Closed-walk bounds for the Kitaev model on a three-coordinated tetragonal net, K = (1, 1)

Spins 1/2, with their three Pauli matrices Γ, sit on an infinite three-coordinated tetragonal net. Its 3D cell has eight sites (A1 to A8), and A5(0,−1,0) is A5 shifted by (0,−1,0) cells. Each cell's twelve bonds form two symmetry classes:
class 1, K₁ = 1: A1–A8, A2–A3, A4–A5, A6–A7 (making dimers)
class 2, K₂ = 1: A1–A2, A1–A6, A2–A4, A3–A5(0,−1,0), A3–A8(−1,0,0), A4–A6(0,0,−1), A5–A7(−1,0,0), A7–A8(0,1,1) (making chains)
A site uses a different Γ for each of its bonds in H = Σ K ΓᵢΓⱼ. Bound the ground-state energy per site, e, without assuming a flux sector.

Bounds are rounded outwards (lower ones down, upper ones up), and any percentage after “over” down. Gaps come from the printed bounds.

Kitaev's mapping turns H into free Majorana fermions with conserved bond signs uᵢⱼ = −uⱼᵢ = ±1. For the best signs, e = −⟨|ε|⟩/2, averaged over the eigenvalues ε of Mᵢⱼ = iKuᵢⱼ. Row sums show |ε| ≤ 3. The moments μₙ = ⟨εⁿ⟩ count closed walks, and odd loops cancel against their reverses. Let w₁, w₂, w₃ be the mean product of iu around these loops, from −1 (π flux) to 1:
w₁: A1–A6–A7–A5(1,0,0)–A4(1,0,0)–A2(1,0,0)–A3(1,0,0)–A8, two octagons a cell
w₂: A1–A2–A4–A6(0,0,−1)–A7(0,0,−1)–A8(0,1,0)–A3(1,1,0)–A5(1,0,0)–A7–A6, four decagons a cell
w₃: A1–A2–A4–A5–A3(0,1,0)–A2(0,1,0)–A1(0,1,0)–A8(0,1,0)–A3(1,1,0)–A5(1,0,0)–A7–A6, eight dodecagons a cell
With ΣK² = 3 at A1,
  μ₂ = 3
  μ₄ = 15
  μ₆ = 87
  μ₈ = 543 + 4w₁
  μ₁₀ = 3543 + 80w₁ + 10w₂
  μ₁₂ = 23823 + 1056w₁ + 240w₂ + 24w₃

Cauchy–Schwarz gives e ≥ −√μ₂/2 ≥ −0.8661. An even polynomial that touches t = |ε| from above at 1 and 5/2 uses more:
  1475 + 2211t² − 272t⁴ + 16t⁶ − 3430t = (t − 1)²(2t − 5)²(59 + 28t + 4t²) ≥ 0.
Averaging gives 3430⟨|ε|⟩ ≤ 5420 for any flux. So e ≥ −271/343 > −0.7901.

For a trial sector, take u = 1 along each bond as listed, but −1 on A4–A5, repeated in every cell. Then w₁ = −1, w₂ = 1 and w₃ = −1, and this sector has μ₄ = 15 and μ₆ = 87. Hölder's inequality gives e ≤ −√(μ₂³/μ₄)/2 ≤ −0.6708, and polynomials under |ε| of degree 8, 12, 16, 20 and 32 give −0.7327, −0.7553, −0.7632, −0.7670 and −0.7711. An uncertified band sum is −0.7728.

Any even polynomial above |ε| on [0, 3] bounds e from below once every loop is given its worst flux. A linear program picks one of each degree, and Sturm's theorem checks it. The last two columns describe the uncertified optimum, and like the gap they use the loop relations.
degree | loop types | e ≥ | with loop relations | relative gap to −0.7711 | touches at t | w₁, w₂, w₃
2 | 0 | −0.8661 | −0.8661 | 12% | 1.7 | –
4 | 0 | −0.8204 | −0.8204 | 6.4% | 1.4, 3.0 | –
6 | 0 | −0.7899 | −0.7899 | 2.4% | 1.0, 2.4 | –
8 | 1 | −0.7843 | −0.7843 | 1.7% | 0.9, 2.3, 3.0 | −1
10 | 2 | −0.7788 | −0.7788 | 1.0% | 0.8, 1.9, 2.6 | −1, 1
12 | 3 | −0.7775 | −0.7775 | 0.83% | 0.7, 1.8, 2.5, 3.0 | −1, 1, −1
14 | 7 | −0.7764 | −0.7758 | 0.61% | 0.6, 1.5, 2.2, 2.7 | −1, 1, −1
16 | 12 | −0.7762 | −0.7752 | 0.53% | 0.6, 1.4, 2.1, 2.6, 3.0 | −1, 1, −1
18 | 28 | −0.7761 | −0.7744 | 0.43% | 0.5, 1.2, 1.9, 2.4, 2.7 | −1, 1, −1
20 | 67 | −0.7761 | −0.7741 | 0.39% | 0.5, 1.1, 1.9, 2.4, 2.7, 3.0 | −1, 1, −1
The 1946 loop relations at degree 20 are among the linear inequalities that follow when two loops' signs fix that of a third.

The best lower bound is the table's entry for degree 20 with loop relations, from a separate polynomial that isn't printed. So −0.7741 ≤ e ≤ −0.7711. At degree 20 with the loop relations, w₁ ≥ −0.2 would force e ≥ −0.7710, so over 60% of those octagons have π flux; and w₂ ≤ 0.05 would force e ≥ −0.7710, so over 52% of those decagons have zero flux; and w₃ ≥ −0.02 would force e ≥ −0.7710, so over 51% of those dodecagons have π flux.